Which operators carry a lower bound: one C=O bond and one lone pair of the molecule CSN(O)C=O

The molecule C₂H₅NO₂S (SMILES CSN(O)C=O, with its heavy atoms numbered from the left). Bond lengths in Å: C5–O6 1.20. We keep 6 electrons in 7 localized RHF/6-31G orbitals, and freeze the other 50. Filled in the mean field: 1 = σ(C5–O6), 2 = π(C5–O6), 3 = p(O6). Empty: 4 = π*(C5–O6), 5 = σ*(C5–O6), 6 = outer p(O6), 7 = outer p′(O6). Outer orbitals lie beyond the valence shells.

Let a_p and b_p remove an up and a down electron from orbital p, and E_pq = a_p†a_q + b_p†b_q. Then H = Σ h_pq E_pq + ½ Σ (pq|rs) (E_pq E_rs − δ_qr E_ps) is defined by these rounded integrals, with h_pq = h_qp and (pq|rs) = (qp|rs) = (rs|pq). Any others are set to zero. That can drop small repulsion integrals. With that and the rounding, this H is only a model of the active space. Energies are in millihartree.
h11 = −4612, h22 = −3477, h33 = −3633, h44 = −2614, h55 = −2822, h66 = −1951, h77 = −1927, h13 = 5, h14 = 1, h15 = 538, h17 = −2, h23 = 1, h24 = 516, h26 = −1, h27 = 609, h34 = −1, h35 = −24, h36 = 723, h37 = 1, h45 = −4, h46 = 2, h47 = −451, h56 = 6, h57 = 4, h67 = 1
(11|11) = 900, (11|22) = 635, (11|33) = 658, (11|44) = 555, (11|55) = 768, (11|66) = 547, (11|77) = 543, (22|22) = 598, (22|33) = 590, (22|44) = 498, (22|55) = 583, (22|66) = 506, (22|77) = 546, (33|33) = 734, (33|44) = 458, (33|55) = 598, (33|66) = 612, (33|77) = 563, (44|44) = 531, (44|55) = 546, (44|66) = 405, (44|77) = 423, (55|55) = 711, (55|66) = 513, (55|77) = 510, (66|66) = 552, (66|77) = 502, (77|77) = 554
(12|12) = 74, (13|13) = 70, (14|14) = 26, (15|15) = 177, (16|16) = 19, (17|17) = 18, (23|23) = 28, (24|24) = 143, (25|25) = 32, (27|27) = 99, (35|35) = 32, (36|36) = 136, (37|37) = 15, (45|45) = 41, (47|47) = 66, (56|56) = 26, (57|57) = 26, (67|67) = 25
(11|15) = −92, (11|24) = −64, (11|27) = −133, (11|36) = −160, (11|47) = 99, (22|15) = −91, (22|24) = −106, (22|27) = −112, (22|36) = −127, (22|47) = 98, (33|15) = −154, (33|24) = −151, (33|27) = −129, (33|36) = −180, (33|47) = 120, (44|24) = 16, (44|27) = −86, (44|36) = −85, (44|47) = 34, (55|15) = −63, (55|24) = −42, (55|27) = −128, (55|36) = −148, (55|47) = 83, (66|15) = −117, (66|24) = −117, (66|27) = −96, (66|36) = −127, (66|47) = 93, (77|15) = −120, (77|24) = −139, (77|27) = −100, (77|36) = −122, (77|47) = 104
(12|17) = −21, (12|45) = 47, (12|57) = 34, (13|16) = −25, (13|35) = −33, (13|56) = 35, (14|25) = 27, (15|24) = 121, (15|27) = 68, (15|36) = 88, (15|47) = −75, (16|35) = 21, (16|56) = −17, (17|25) = 18, (17|57) = −17, (23|34) = −16, (23|67) = 22, (24|27) = 58, (24|36) = 67, (24|47) = −77, (25|57) = −17, (27|36) = 88, (27|47) = −67, (35|56) = −23, (36|47) = −68, (45|57) = 18

E₀ is the lowest energy of this finite-basis H for 6 electrons with total spin 0. ⟨H⟩ is linear in the moments γ_pq = ⟨E_pq⟩ and Γ(pq|rs) = ⟨E_pq E_rs⟩ − δ_qr γ_ps, the spin-free one- and two-electron reduced density matrices (RDMs). As H is real, we can take the state to be real, with γ_pq = γ_qp and Γ(pq|rs) = Γ(rs|pq) = Γ(qp|sr). Minimizing ⟨H⟩ over all values of the moments that meet a chosen set of necessary conditions is a semidefinite program, and gives a lower bound (the variational 2-RDM method, or bootstrap).

Our operators are the excitations E_pq, the triplet excitations M_pq = √6 b_p†a_q, the singlet pairs S_pq = b_q a_p + b_p a_q, the triplet pairs T_pq = √6 a_q a_p, the hole pairs S† and T†, and c_p = √2 a_p and c†. The square roots only clear fractions. Averaging a state over all directions of its spin leaves γ and Γ unchanged, so we always do so, for trial states too. Then γ and Γ determine the averages of our operators' products. Normal ordering gives
⟨E_pq†E_rs⟩ = δ_pr γ_qs + Γ(qp|rs)
⟨M_pq†M_rs⟩ = 3δ_pr γ_qs − Γ(qp|rs) − 2Γ(qs|rp)
⟨S_pq†S_rs⟩ = Γ(pr|qs) + Γ(ps|qr)
⟨T_pq†T_rs⟩ = Γ(pr|qs) − Γ(ps|qr)
For holes, add 2δ_pq w_rs + 2δ_rs w_pq − δ_ps w_rq − δ_rq w_ps to each Γ(pq|rs), where w = δ − γ.

The N-representability conditions that we impose are:
- Sum rules, two for the number of electrons and one for the total spin: Σ γ_pp = 6, Σ_r Γ(pq|rr) = 5γ_pq and Σ_r Γ(pr|rq) = −γ_pq.
- Box bounds: 0 ≤ γ_pp ≤ 2, 0 ≤ Γ(pp|qq) ≤ 4, and any other γ is within ±1 and Γ within ±2.
- ⟨A†A⟩ ≥ 0 for each single operator A above.
- The square O†O has ⟨O†O⟩ ≥ 0 for every real combination O of the operators in a chosen basis, so that their moment matrix ⟨A†B⟩ is positive semidefinite. It has a block for each type of operator, and the constant 1 counts as type E. Complete blocks give the P (S, T), Q (S†, T†) and G (E, M) conditions.

This H is small enough to diagonalize, so we do that first. To make a trial state, we take the main kets of the exact lowest state, and optimize and round their amplitudes. This trial state, which we don't normalize, gives an upper bound. In its kets, pq creates the singlet pair a_p†b_q† + a_q†b_p†, and pp creates a_p†b_p†.
ψ = 500|11 22 33⟩ − 67|11 33 44⟩ − 25|22 33 55⟩ − 22|11 22 66⟩ + 16|11 24 33⟩ − 14|15 24 33⟩ + 13|11 22 35⟩ − 13|11 27 36⟩ − 13|11 33 77⟩ − 11|11 24 36⟩ − 11|11 33 47⟩ + 9|12 33 45⟩ − 8|11 33 55⟩ − 7|11 22 55⟩ − 7|15 22 36⟩ − 6|11 27 33⟩ + 5|33 44 55⟩ + 4|11 44 66⟩ + 4|12 33 57⟩ + 4|13 22 56⟩ − 4|15 27 33⟩ − 4|22 33 44⟩ + 3|15 33 44⟩ − 2|11 36 47⟩ − 2|15 33 47⟩ + 2|15 36 44⟩ + |15 36 47⟩
Its energy is U ≈ −14107.714, and its correlation energy, counted from its first ket, is 84. The orbitals hold 1.99, 1.95, 1.99, 0.05, 0.02, 0.01 and 0.01 electrons, each rounded separately. By the gap we mean U minus the lower bound, and by a gain or loss a rise or fall of the lower bound. We also use E₀ to judge our progress and decide when to stop.

We start with all 211 operators in the basis. The bound is then −14113.65, and the gap is 5.94. Adding the T1 and T2 conditions as well, ⟨O†O + OO†⟩ ≥ 0 for every cubic O, would leave 1.723. The question is which of our operators the bound needs, if we let the gap grow to a limit of about 21. Choices are made before rounding, and ties or very near ties are broken arbitrarily. Gains, losses and computed bounds follow from the rounded gaps, so a very small gain or loss shows as zero. Moments, matrix entries, weights and other diagnostics are each rounded from unrounded values, so they can disagree in the last digits, or show as zero when small. Numbers are computed in floating point unless they are called proved. Proved bounds are rounded outwards, and the windows between them come from the printed numbers, as do percentages. By the minimizer we mean the optimal moments, taken near their analytic centre if they aren't unique.

Leaving aside the smallest blocks:
block | operators | gap without it | gap with no other block
E | 50 | 325 | 69.2
M | 49 | 10.56 | 669
S | 28 | 9.06 | 6690
S† | 28 | 8.43 | 7071
T | 21 | 7.14 | 14687
T† | 21 | 6.00 | 14775

The dual solution is a certificate: it writes ⟨H⟩ as the bound plus nonnegative terms, such as weighted squares. A term's slack is its value in ψ, so the slacks add up to the gap and show where the bound, or ψ, falls short. In a tight certificate, an operator's square can therefore have a large weight only if the operator nearly annihilates ψ. A certificate's split into squares isn't unique, so squares that we quote in different places can come from different splits.

These are some of the certificate's main squares:
weight | operator | slack
628 | E15 + 0.24 E24 + 0.21 E36 + 0.2 E27 + … | 1.0
512 | E36 + 0.31 E27 + 0.07 E72 + 0.19 + … | 0.5
342 | E27 + 0.15 E24 − 0.15 E47 − 0.42 + … | 0.2
187 | E12 + 0.77 E57 + 0.41 E54 − 0.16 E75 + … | 0.3
89 | M15 + 0.64 M27 + 0.59 M36 + 0.38 M24 + … | 0.2
Since E15 puts an electron into the nearly full σ(C5–O6), it nearly annihilates ψ, and its square averages to only 0.020 there.
To see why E36 and E72 go together, note that E36|11 27 36⟩ = 2 E72|11 22 33⟩. These kets have amplitudes −13 and 500 in ψ, so they cancel in E36 + 0.052 E72. Its square averages to 0.010 in ψ, against 0.016 for E36 alone.
Since E27 takes an electron from the nearly empty outer p′(O6), it nearly annihilates ψ, and its square averages to only 0.0092 there.

We first remove the whole of blocks T†, c and c†, which leaves a gap of 6.00. We then try removing each operator in turn, and drop E77, M16, M23, M31, M32, M35, M37, M46, M56, M61, M62, M64, M65, M67, M76, M77, S16, S25, S35, S36, S12†, S14†, S16†, S17†, S25†, S26†, S35†, S37†, S45†, S46†, S57†, T12, T14, T16, T17, T25, T35, T45, T47, T56 and T57, which add little. That leaves a gap of 6.10. From here we remove one operator at a time. Removing an operator is like adding an infinite ε to its diagonal entry in the moment matrix. As ε grows, the bound falls at the rate Z, the operator's diagonal entry in the certificate's Gram matrix. But Z shrinks as other operators take over, at first over the range r = −Z/(dZ/dε). So Zr is a rough guide to the loss. It is usually too low, and far too low if the others can't take over fully. One extra solve gives Z and r for every operator, from the interior-point solver's Hessian on the central path at a barrier weight of gap/200. The first time, we try every removal by solving again. After that we try the four with the least Zr, five at random, and those that lost least when last tried. We take the one that loses least, and the tables show it with a random sample of the others that we tried.

Next we remove these, with the gap after each: E76 → 6.10; S17 → 6.11; S14 → 6.11; S37 → 6.12; S47† → 6.13; E46 → 6.14; M66 → 6.15; S13 → 6.16; S56 → 6.16; E64 → 6.18; S26 → 6.19; S34 → 6.20; M43 → 6.21; M73 → 6.23; S12 → 6.24; S57 → 6.24; S45 → 6.25; M71 → 6.26; E67 → 6.28; S36† → 6.28; M57 → 6.30; S15† → 6.33; S46 → 6.34; M75 → 6.37; M34 → 6.39; M45 → 6.41; M21 → 6.42; M12 → 6.43; M26 → 6.45; M54 → 6.45; S67† → 6.49.

With 104 operators left, the gap is 6.49. We try 11 removals, and show 9.
operator | Z | r | Zr | loss
E14 | 105 | 0.0056 | 0.59 | 1.21
E23 | 1.0 | 0.052 | 0.052 | 0.18
E32 | 3.7 | 0.010 | 0.037 | 0.06
E34 | 4.8 | 0.0082 | 0.039 | 0.09
E63 | 7.2 | 2.1 | 15 | 28.4
M13 | 1.2 | 0.043 | 0.052 | 0.10
M33 | 2.8 | 0.022 | 0.062 | 0.05
S27 | 18 | 0.0035 | 0.063 | 0.05
T37 | 120 | 0.017 | 2.0 | 0.98
We remove M33, which flips the spin in p(O6). That makes E33 matter more: its loss rises from 0.82 to 254.8.

Next we remove these, with the gap after each: S15 → 6.58; S27 → 6.62.

With 101 operators left, the gap is 6.62. We try 11 removals, and show 8.
operator | Z | r | Zr | loss
E23 | 0.84 | 0.054 | 0.045 | 0.19
E34 | 4.8 | 0.010 | 0.048 | 0.17
E47 | 32 | 0.0070 | 0.22 | 2.06
M13 | 1.1 | 0.043 | 0.047 | 0.10
M53 | 0.021 | 3.0 | 0.063 | 0.07
S22 | 0.89 | 1.1 | 1.0 | 1.74
S27† | 1.9 | 0.070 | 0.13 | 0.16
T34 | 0.67 | 0.082 | 0.055 | 0.07
We remove T34, which takes a triplet pair from p(O6) and π*(C5–O6). That makes the constant matter more: its loss rises from 0.83 to 1.23.
The new minimizer has Γ(27|63) = 0.0121 (0.0105 in ψ; coefficient 176 in ⟨H⟩, counting every term with this moment) and Γ(33|77) = 0.0087 (0.0093 in ψ). For A = T37, B = T26, C = T34 and D = T23,
⟨A†A⟩ = Γ(33|77) − Γ(37|73) = 0.01299
⟨A†B⟩ = Γ(23|67) − Γ(27|63) = −0.01752, ⟨B†B⟩ = Γ(22|66) − Γ(26|62) = 0.0269
⟨A†C⟩ = Γ(33|47) − Γ(34|73) = 0.0296, ⟨B†C⟩ = Γ(23|64) − Γ(24|63) = −0.0344, ⟨C†C⟩ = Γ(33|44) − Γ(34|43) = 0.134
⟨A†D⟩ = Γ(23|37) − Γ(27|33) = 0.079, ⟨B†D⟩ = Γ(22|36) − Γ(23|62) = 0.025, ⟨C†D⟩ = Γ(23|34) − Γ(24|33) = −0.14, ⟨D†D⟩ = Γ(22|33) − Γ(23|32) = 5.79
So O = A + 0.5B − 0.1C − 0.02D has ⟨O†O⟩ = −0.00085, against 0.0017 in ψ.

With 100 operators left, the gap is 6.69. We try 11 removals, and show 7.
operator | Z | r | Zr | loss
E32 | 3.8 | 0.010 | 0.038 | 0.07
E34 | 4.9 | 0.010 | 0.049 | 0.15
M27 | 67 | 0.016 | 1.1 | 3.29
M53 | 0.021 | 3.0 | 0.063 | 0.07
S33 | 0.31 | 2.1 | 0.65 | 1.09
S66 | 58 | 0.023 | 1.3 | 47.4
S56† | 0.055 | 1.0 | 0.055 | 0.06
We remove S56†, which puts a singlet pair into σ*(C5–O6) and outer p(O6).
The new minimizer has this moment matrix. For A = S13† and B = S56†,
⟨A†A⟩ = 2 − γ11 − γ33 + Γ(11|33) + Γ(13|31) = 0.0002
⟨A†B⟩ = Γ(15|36) + Γ(16|35) = −0.087, ⟨B†B⟩ = 2 − γ55 − γ66 + Γ(55|66) + Γ(56|65) = 1.97
So O = A + 0.04B has ⟨O†O⟩ = −0.0036, against 0.00023 in ψ.

With 99 operators left, the gap is 6.75. We try 13 removals, and show 8.
operator | Z | r | Zr | loss
E23 | 0.85 | 0.055 | 0.047 | 0.16
E32 | 3.8 | 0.010 | 0.038 | 0.06
E61 | 0.060 | 1.8 | 0.11 | 0.09
E71 | 0.054 | 1.5 | 0.081 | 0.08
M15 | 89 | 0.046 | 4.1 | 10.21
M44 | 13 | 0.025 | 0.33 | 0.52
M53 | 0.021 | 3.0 | 0.063 | 0.07
S24† | 3.2 | 0.034 | 0.11 | 0.54
We remove E32, which moves an electron from π(C5–O6) to p(O6).
The new minimizer has Γ(23|25) = −0.26 (0.00 in ψ; coefficient 0 in ⟨H⟩), γ22 = 1.94, γ55 = 0.02, Γ(23|32) = −1.93 and Γ(25|52) = −0.02. For O = E25 + E32,
⟨O†O⟩ = [γ55 + Γ(25|52)] + [γ22 + Γ(23|32)] + 2Γ(23|25) = 0.00 + 0.01 − 0.52 = −0.51, against 0.012 in ψ.

With 98 operators left, the gap is 6.81. We try 12 removals, and show 6.
operator | Z | r | Zr | loss
1 | 711 | 0.00033 | 0.23 | 1.31
E27 | 367 | 0.024 | 8.8 | 36.7
M13 | 1.2 | 0.048 | 0.058 | 0.09
M36 | 58 | 0.021 | 1.2 | 5.69
M53 | 0.020 | 3.1 | 0.062 | 0.06
S13† | 8.7 | 0.0068 | 0.059 | 0.08
We remove M53, which moves an electron from p(O6) to σ*(C5–O6) and flips its spin. That makes E33 matter more: its loss rises from 274.0 to 386.

Next we remove these, with the gap after each: S13† → 6.95; M13 → 6.99; E71 → 7.08.

With 94 operators left, the gap is 7.08. We try 11 removals, and show 7.
operator | Z | r | Zr | loss
E23 | 1.0 | 0.062 | 0.062 | 0.39
E61 | 0.060 | 1.8 | 0.11 | 0.10
E66 | 17 | 0.0037 | 0.063 | 33.1
M17 | 6.6 | 0.013 | 0.086 | 0.11
M25 | 7.5 | 0.018 | 0.14 | 0.09
M41 | 0.052 | 2.1 | 0.11 | 0.11
S22† | 11 | 0.016 | 0.18 | 47.1
We remove M25, which moves an electron from σ*(C5–O6) to π(C5–O6) and flips its spin.
The new minimizer has Γ(22|55) = 0.033 (0.023 in ψ). For A = M25, B = M41 and C = M52,
⟨A†A⟩ = 3γ55 − 2Γ(22|55) − Γ(25|52) = 0.013
⟨A†B⟩ = −Γ(14|25) − 2Γ(15|24) = 0.34, ⟨B†B⟩ = 3γ11 − 2Γ(11|44) − Γ(14|41) = 5.82
⟨A†C⟩ = −3Γ(25|25) = 0.18, ⟨B†C⟩ = −2Γ(12|54) − Γ(14|52) = 0.01, ⟨C†C⟩ = 3γ22 − 2Γ(22|55) − Γ(25|52) = 5.78
So O = A − 0.06B − 0.03C has ⟨O†O⟩ = −0.012, against 0.0049 in ψ.

Next we remove these, with the gap after each: M41 → 7.21; M17 → 7.31.

With 91 operators left, the gap is 7.31. We try 12 removals, and show 5.
operator | Z | r | Zr | loss
E11 | 94 | 0.0064 | 0.60 | 2.91
E23 | 1.0 | 0.064 | 0.064 | 0.42
S24† | 3.3 | 0.033 | 0.11 | 0.59
T36 | 237 | 0.0041 | 1.0 | 89.0
T46 | 8.3 | 0.0088 | 0.073 | 0.10
We remove T46, which takes a triplet pair from π*(C5–O6) and outer p(O6).
The new minimizer has Γ(24|46) = −0.017 (0.000 in ψ; coefficient 0 in ⟨H⟩), Γ(22|44) = 0.013, Γ(24|42) = 0.006, Γ(26|44) = 0.001, Γ(44|66) = 0.002 and Γ(46|64) = −0.002. For O = T46 + 0.9 T24,
⟨O†O⟩ = [Γ(44|66) − Γ(46|64)] + 0.81[Γ(22|44) − Γ(24|42)] + 1.8[Γ(24|46) − Γ(26|44)] = 0.004 + 0.006 − 0.032 = −0.022, against 0.0053 in ψ.

Next we remove these, with the gap after each: E61 → 7.52; S27† → 7.65; M74 → 7.78.

With 87 operators left, the gap is 7.78. We try 13 removals, and show 7.
operator | Z | r | Zr | loss
E13 | 132 | 0.032 | 4.2 | 12.98
E22 | 9.3 | 0.0089 | 0.083 | 0.72
E23 | 1.0 | 0.064 | 0.064 | 0.40
E41 | 0.13 | 1.5 | 0.20 | 0.24
E66 | 25 | 0.0040 | 0.10 | 48.1
M52 | 0.064 | 2.2 | 0.14 | 0.18
S23 | 0.078 | 1.3 | 0.10 | 0.17
We remove S23, which takes a singlet pair from π(C5–O6) and p(O6).
The new minimizer has Γ(67|76) = −0.0025 (−0.0013 in ψ; coefficient 25 in ⟨H⟩) and Γ(27|36) = −0.115 (−0.101 in ψ; coefficient 176 in ⟨H⟩). For A = S67 and B = S23,
⟨A†A⟩ = Γ(66|77) + Γ(67|76) = 0
⟨A†B⟩ = Γ(26|37) + Γ(27|36) = −0.062, ⟨B†B⟩ = Γ(22|33) + Γ(23|32) = 1.93
So O = A + 0.03B has ⟨O†O⟩ = −0.0020, against 0.00006 in ψ.

Next we remove these, with the gap after each: S67 → 7.95; M52 → 8.13; M14 → 8.13.

With 83 operators left, the gap is 8.13. We try 10 removals, and show 7.
operator | Z | r | Zr | loss
E11 | 101 | 0.0074 | 0.75 | 3.60
E34 | 5.4 | 0.014 | 0.076 | 0.67
E41 | 0.14 | 1.5 | 0.21 | 0.23
E54 | 34 | 0.020 | 0.68 | 3.20
E73 | 0.12 | 1.2 | 0.14 | 0.20
M47 | 17 | 0.011 | 0.19 | 0.17
S22 | 0.91 | 1.3 | 1.2 | 2.02
We remove M47, which moves an electron from outer p′(O6) to π*(C5–O6) and flips its spin.
The new minimizer has Γ(45|57) = 0.005 (0.001 in ψ; coefficient 36 in ⟨H⟩) and Γ(44|44) = 0.041 (0.035 in ψ). For A = M47, B = M44, C = M55 and D = M24,
⟨A†A⟩ = 3γ77 − 2Γ(44|77) − Γ(47|74) = 0.0162
⟨A†B⟩ = 3γ47 − 3Γ(44|47) = 0.0166, ⟨B†B⟩ = 3γ44 − 3Γ(44|44) = 0.034
⟨A†C⟩ = −2Γ(45|57) − Γ(47|55) = −0.0166, ⟨B†C⟩ = −Γ(44|55) − 2Γ(45|54) = 0.003, ⟨C†C⟩ = 3γ55 − 3Γ(55|55) = 0.033
⟨A†D⟩ = −3Γ(24|74) = −0.007, ⟨B†D⟩ = −3Γ(24|44) = 0.039, ⟨C†D⟩ = −Γ(24|55) − 2Γ(25|54) = −0.005, ⟨D†D⟩ = 3γ44 − 2Γ(22|44) − Γ(24|42) = 0.125
So O = A − 0.7B + 0.5C + 0.3D has ⟨O†O⟩ = −0.012, against 0.015 in ψ.

Next we remove these, with the gap after each: M55 → 8.40; M11 → 8.47.

With 80 operators left, the gap is 8.47. We try 11 removals, and show 7.
operator | Z | r | Zr | loss
E23 | 1.1 | 0.063 | 0.069 | 0.36
E25 | 142 | 0.036 | 5.1 | 15.76
E66 | 21 | 0.0050 | 0.11 | 136.0
M22 | 2.2 | 0.047 | 0.10 | 0.12
S47 | 30 | 0.0066 | 0.20 | 0.15
T23 | 0.086 | 2.9 | 0.25 | 0.28
T67 | 40 | 0.0083 | 0.33 | 0.24
We remove M22, which flips the spin in π(C5–O6). That makes the constant matter more: its loss rises from 7.73 to 67.1.
The new minimizer has γ27 = −0.031 (−0.023 in ψ; coefficient 1218 in ⟨H⟩) and Γ(12|25) = −0.010 (0.003 in ψ; coefficient 0 in ⟨H⟩). For A = M27, B = M15, C = M22 and D = M72,
⟨A†A⟩ = 3γ77 − 2Γ(22|77) − Γ(27|72) = 0.0096
⟨A†B⟩ = −2Γ(12|75) − Γ(15|72) = 0.0092, ⟨B†B⟩ = 3γ55 − 2Γ(11|55) − Γ(15|51) = 0.027
⟨A†C⟩ = 3γ27 − 3Γ(22|27) = −0.0131, ⟨B†C⟩ = −2Γ(12|25) − Γ(15|22) = 0.006, ⟨C†C⟩ = 3γ22 − 3Γ(22|22) = 0.054
⟨A†D⟩ = −3Γ(27|27) = 0.183, ⟨B†D⟩ = −Γ(15|27) − 2Γ(17|25) = 0.07, ⟨C†D⟩ = −3Γ(22|27) = 0.08, ⟨D†D⟩ = 3γ22 − 2Γ(22|77) − Γ(27|72) = 5.81
So O = A − 0.3B + 0.3C − 0.03D has ⟨O†O⟩ = −0.0035, against 0.0059 in ψ.

Next we remove these, with the gap after each: S47 → 8.68; T67 → 8.87; T23 → 8.89.

With 76 operators left, the gap is 8.89. We try 11 removals, and show 6.
operator | Z | r | Zr | loss
E23 | 1.1 | 0.064 | 0.070 | 0.35
E41 | 0.16 | 1.5 | 0.24 | 0.29
E42 | 15 | 3.6 | 54 | 103.2
E66 | 13 | 0.0085 | 0.11 | 180.0
E73 | 0.13 | 1.2 | 0.16 | 0.19
S24† | 3.8 | 0.031 | 0.12 | 0.73
We remove E73, which moves an electron from p(O6) to outer p′(O6).
The new minimizer has Γ(37|37) = −0.06 (0.00 in ψ; coefficient 15 in ⟨H⟩) and Γ(26|34) = 0.078 (0.043 in ψ; coefficient 0 in ⟨H⟩). For A = E26, B = E37, C = E43 and D = E73,
⟨A†A⟩ = γ66 + Γ(26|62) = 0.0038
⟨A†B⟩ = Γ(26|73) = 0.0005, ⟨B†B⟩ = γ77 + Γ(37|73) = 0.0021
⟨A†C⟩ = Γ(26|34) = 0.078, ⟨B†C⟩ = Γ(34|37) = −0.013, ⟨C†C⟩ = γ33 + Γ(34|43) = 1.94
⟨A†D⟩ = Γ(26|37) = 0.061, ⟨B†D⟩ = Γ(37|37) = −0.056, ⟨C†D⟩ = Γ(34|73) = −0.01, ⟨D†D⟩ = γ33 + Γ(37|73) = 1.97
So O = A − 0.8B − 0.05C − 0.05D has ⟨O†O⟩ = −0.0054, against 0.0038 in ψ.

Next we remove these, with the gap after each: E41 → 9.39; S24 → 9.73; E43 → 10.14; E62 → 10.53; E34 → 11.01; E23 → 11.05; T37 → 11.52; T26 → 11.52.

With 67 operators left, the gap is 11.52. We try 12 removals, and show 7.
operator | Z | r | Zr | loss
E14 | 104 | 0.0068 | 0.71 | 2.26
E65 | 14 | 0.020 | 0.28 | 81.1
E66 | 14 | 0.0084 | 0.12 | 180.1
M36 | 91 | 0.080 | 7.3 | 95.6
S44† | 0.54 | 1.7 | 0.92 | 1.63
S77† | 0.14 | 3.3 | 0.46 | 0.80
T13 | 0.13 | 4.3 | 0.56 | 0.82
We remove S77†, which puts a singlet pair into outer p′(O6).
The new minimizer has Γ(33|33) = 1.968 (1.981 in ψ) and Γ(37|37) = −0.09 (0.00 in ψ; coefficient 15 in ⟨H⟩). For A = S33†, B = S66†, C = S77† and D = S44†,
⟨A†A⟩ = 4 − 4γ33 + 2Γ(33|33) = 0.0201
⟨A†B⟩ = 2Γ(36|36) = −0.186, ⟨B†B⟩ = 4 − 4γ66 + 2Γ(66|66) = 3.97
⟨A†C⟩ = 2Γ(37|37) = −0.184, ⟨B†C⟩ = 2Γ(67|67) = 0.01, ⟨C†C⟩ = 4 − 4γ77 + 2Γ(77|77) = 3.98
⟨A†D⟩ = 2Γ(34|34) = 0.172, ⟨B†D⟩ = 2Γ(46|46) = −0.02, ⟨C†D⟩ = 2Γ(47|47) = 0.01, ⟨D†D⟩ = 4 − 4γ44 + 2Γ(44|44) = 3.87
So O = A + 0.05B + 0.05C − 0.04D has ⟨O†O⟩ = −0.0045, against 0.017 in ψ.

Next we remove T13, which leaves a gap of 13.02.

With 65 operators left, the gap is 13.02. We try 11 removals, and show 6.
operator | Z | r | Zr | loss
E26 | 19 | 0.035 | 0.67 | 87.7
M27 | 71 | 0.053 | 3.8 | 91.2
M44 | 11 | 0.089 | 1.0 | 1.63
S66 | 40 | 0.037 | 1.5 | 51.5
S44† | 0.47 | 2.0 | 0.94 | 1.50
S66† | 0.22 | 2.5 | 0.55 | 0.83
We remove S66†, which puts a singlet pair into outer p(O6).
The new minimizer has Γ(16|16) = −0.13 (0.00 in ψ; coefficient 19 in ⟨H⟩) and Γ(33|33) = 1.964 (1.981 in ψ). For A = S33†, B = S11†, C = S55† and D = S66†,
⟨A†A⟩ = 4 − 4γ33 + 2Γ(33|33) = 0.012
⟨A†B⟩ = 2Γ(13|13) = −0.001, ⟨B†B⟩ = 4 − 4γ11 + 2Γ(11|11) = 0.025
⟨A†C⟩ = 2Γ(35|35) = −0.13, ⟨B†C⟩ = 2Γ(15|15) = −0.19, ⟨C†C⟩ = 4 − 4γ55 + 2Γ(55|55) = 3.94
⟨A†D⟩ = 2Γ(36|36) = −0.20, ⟨B†D⟩ = 2Γ(16|16) = −0.26, ⟨C†D⟩ = 2Γ(56|56) = 0.02, ⟨D†D⟩ = 4 − 4γ66 + 2Γ(66|66) = 3.97
So O = A + 0.9B + 0.1C + 0.1D has ⟨O†O⟩ = −0.037, against 0.020 in ψ.

Next we remove S55†, which leaves a gap of 14.68.

With 63 operators left, the gap is 14.68. We try 11 removals, and show 5.
operator | Z | r | Zr | loss
M44 | 12 | 0.090 | 1.1 | 1.61
S22† | 10 | 0.049 | 0.49 | 48.4
S44† | 0.47 | 1.8 | 0.85 | 0.88
T24 | 8.1 | 0.046 | 0.37 | 1.61
T36 | 164 | 0.0017 | 0.28 | 87.9
We remove S44†, which puts a singlet pair into π*(C5–O6).

Next we remove these, with the gap after each: S11† → 15.59; T15 → 16.49.

With 60 operators left, the gap is 16.49. We try 14 removals, and show 7.
operator | Z | r | Zr | loss
E52 | 0.60 | 2.0 | 1.2 | 1.87
E65 | 16 | 0.016 | 0.26 | 79.8
E66 | 13 | 0.013 | 0.17 | 179.9
S24† | 13 | 0.021 | 0.27 | 64.1
S34† | 12 | 0.16 | 1.9 | 63.7
T27 | 140 | 0.0094 | 1.3 | 90.0
T36 | 141 | 0.0014 | 0.20 | 87.8
We remove E52, which moves an electron from π(C5–O6) to σ*(C5–O6).

Next we remove M44, which leaves a gap of 20.46.

Every removal that we try now would take the gap past our limit, so we stop. A check of all the removals shows that the cheapest, of T24, would raise it to 22.00. We end with these 58 operators, for which the bound is −14128.17 and the gap is 20.46:
Block E: all but E23, E32, E34, E41, E43, E46, E52, E61, E62, E64, E67, E71, E73, E76 and E77
Block M: M15, M24, M27, M36, M42, M51, M63, M72
Block S: S11, S22, S33, S44, S55, S66, S77
Block S†: S22†, S23†, S24†, S33†, S34†
Block T: T24, T27, T36

Losses don't add. Two operators that can stand in for each other lose more together than the sum, and two that need each other lose less. We try a random 40 of the 1023 pairs that share an orbital or a block. These are the three that lose most relative to the sum, the two that lose least, and two more at random:
A | B | without A | without B | without both
E16 | E25 | 355 | 316 | 738
E21 | E75 | 215.0 | 139.0 | 490
E25 | E53 | 316 | 4.73 | 321
E26 | E37 | 89.4 | 87.7 | 89.4
E47 | S44 | 157.9 | 49.8 | 335
M24 | M42 | 5.39 | 27.5 | 111.1
S23† | S34† | 64.1 | 64.1 | 64.1

The sum-of-squares certificate for the conditions that we chose, rounded to rational numbers and verified in exact arithmetic, proves E₀ ≥ −14128.18. These are some of its main squares:
weight | operator | slack
622 | E15 + 0.24 E24 + 0.21 E36 + 0.17 E44 + … | 1.3
506 | E36 + 0.1 E27 − 0.09 E33 + 0.39 + … | 0.8
497 | E27 + 0.12 E24 − 0.09 E74 + 0.26 + … | 0.9
213 | E45 + 0.43 E21 + 0.28 E12 + 0.16 E75 + … | 1.6
127 | M15 + 0.38 M36 + 0.28 M24 + 0.21 M27 + … | 1.2
43 | S44 + 0.47 S55 + 0.17 S22 + 0.13 S11 + … | 2.0
Note that S44|11 33 44⟩ = S22|11 22 33⟩. These kets have amplitudes −67 and 500 in ψ, so they cancel in S44 + 0.13 S22. Its square averages to 0.00081 in ψ, against 0.070 for S44 alone.

With the trial state, we have proved −14128.18 ≤ E₀ ≤ −14107.71, a window of 20.47, or 24% of ψ's correlation energy. Our earlier diagonalization gave E₀ ≈ −14109.27, so the lower bound is off by 18.91 and the upper by 1.56.